Chiral XY chain with a biquadratic coupling in the potential 1.5(1 − cos x) + 0.2(1 − cos 3x)

An infinite classical chain has planar spins at angles xᵢ, and H = Σ [W(xᵢ₊₁ − xᵢ) + V(xᵢ)], with W(d) = 1 − cos(d − a) + 0.5(1 − cos 2d) and V(x) = 1.5(1 − cos x) + 0.2(1 − cos 3x). Bound the least energy per site, E₀, over all configurations and mean twists, for a = 35°, 55°, 100°, 115°, 140° and 160°.

Bounds are rounded outwards (lower ones down, upper ones up). Gaps come from the printed bounds.

Give the link from x to y the energy W(y − x) + (V(x) + V(y))/2 + u(y) − u(x). For any bounded u the last two terms telescope, so the cheapest link bounds E₀ from below. The symmetry (x, y) → (−y, −x) allows an odd u, so take u = Σ bₘ sin mx, with m = 1 to n. A linear program chooses the bₘ, and interval arithmetic on a refined grid, with a bound on the curvature between its points, proves each minimum. By periodicity only |y − x − a| ≤ π matters.

For a = 35°, the trial state, from a search of periodic ones, has every x = 0°. It gives E₀ ≤ 0.18085. With u = 0 a cheapest link runs from about −4° to 4°, and changes sin x by 0.14, which a chain cannot do on average. Percentages are relative to the upper bound.

n | bₘ | lower bound | gap
0 | – | 0.1358 | 25%
1 | 0.59 | 0.18081 | 0.022%

For a = 55°, the trial state has every x = 0°. It gives E₀ ≤ 0.42643. With u = 0 a cheapest link runs from about −7° to 7°, and changes sin x by 0.24.

n | bₘ | lower bound | gap
0 | – | 0.3282 | 23%
1 | 0.8 | 0.42636 | 0.016%

For a = 100°, the trial state has every x = 0°. It gives E₀ ≤ 1.17365, while states with mean steps of 51.4° and 60° lie 25% and 30% higher (such comparisons use unrounded energies, and omit rivals with periods over 7 sites, which can lie closer or slightly lower). With u = 0 a cheapest link runs from about −11° to 11°, and changes sin x by 0.38.

n | bₘ | lower bound | gap
0 | – | 0.992 | 15%
1 | 0.659 | 1.1528 | 1.8%
2 | 0.67, 0.15 | 1.17360 | 0.0043%

For a = 115°, the trial state has every x = 0°. It gives E₀ ≤ 1.42262, while states with mean steps of 51.4° and 60° lie 12% and 14% higher. With u = 0 a cheapest link runs from about −11° to 11°, and changes sin x by 0.38.

n | bₘ | lower bound | gap
0 | – | 1.252 | 12%
1 | 0.43 | 1.3758 | 3.3%
2 | 0.427, 0.235 | 1.42260 | 0.0014%

For a = 140°, the trial state has every x = 0°. It gives E₀ ≤ 1.76605, while states with mean steps of 51.4° and 60° lie 0.80% and 0.94% higher. With u = 0 a cheapest link runs from about −122° to 29°, and changes sin x by 1.3.

n | bₘ | lower bound | gap
0 | – | 1.590 | 10%
1 | 0.11 | 1.6973 | 3.9%
2 | 0.109, 0.035 | 1.7132 | 3.0%
3 | 0.087, 0.057, 0.045 | 1.7430 | 1.3%
5 | not listed | 1.76571 | 0.019%

For a = 160°, the trial state takes x = −35.6°, 129.8° and repeats 360° further on, a mean step of 180°. It gives E₀ ≤ 1.66623, while states with mean steps of 154.3° and 144° lie 4.1% and 5.5% higher. With u = 0 a cheapest link runs from about −126° to 33°, and changes sin x by 1.4.

n | bₘ | lower bound | gap
0 | – | 1.560 | 6.4%
1 | 0.06 | 1.6374 | 1.7%
2 | 0.0586, −0.0708 | 1.6427 | 1.4%
3 | 0.0584, −0.0759, 0.0030 | 1.6459 | 1.2%
5 | not listed | 1.66360 | 0.16%

The lower bounds took 3 s.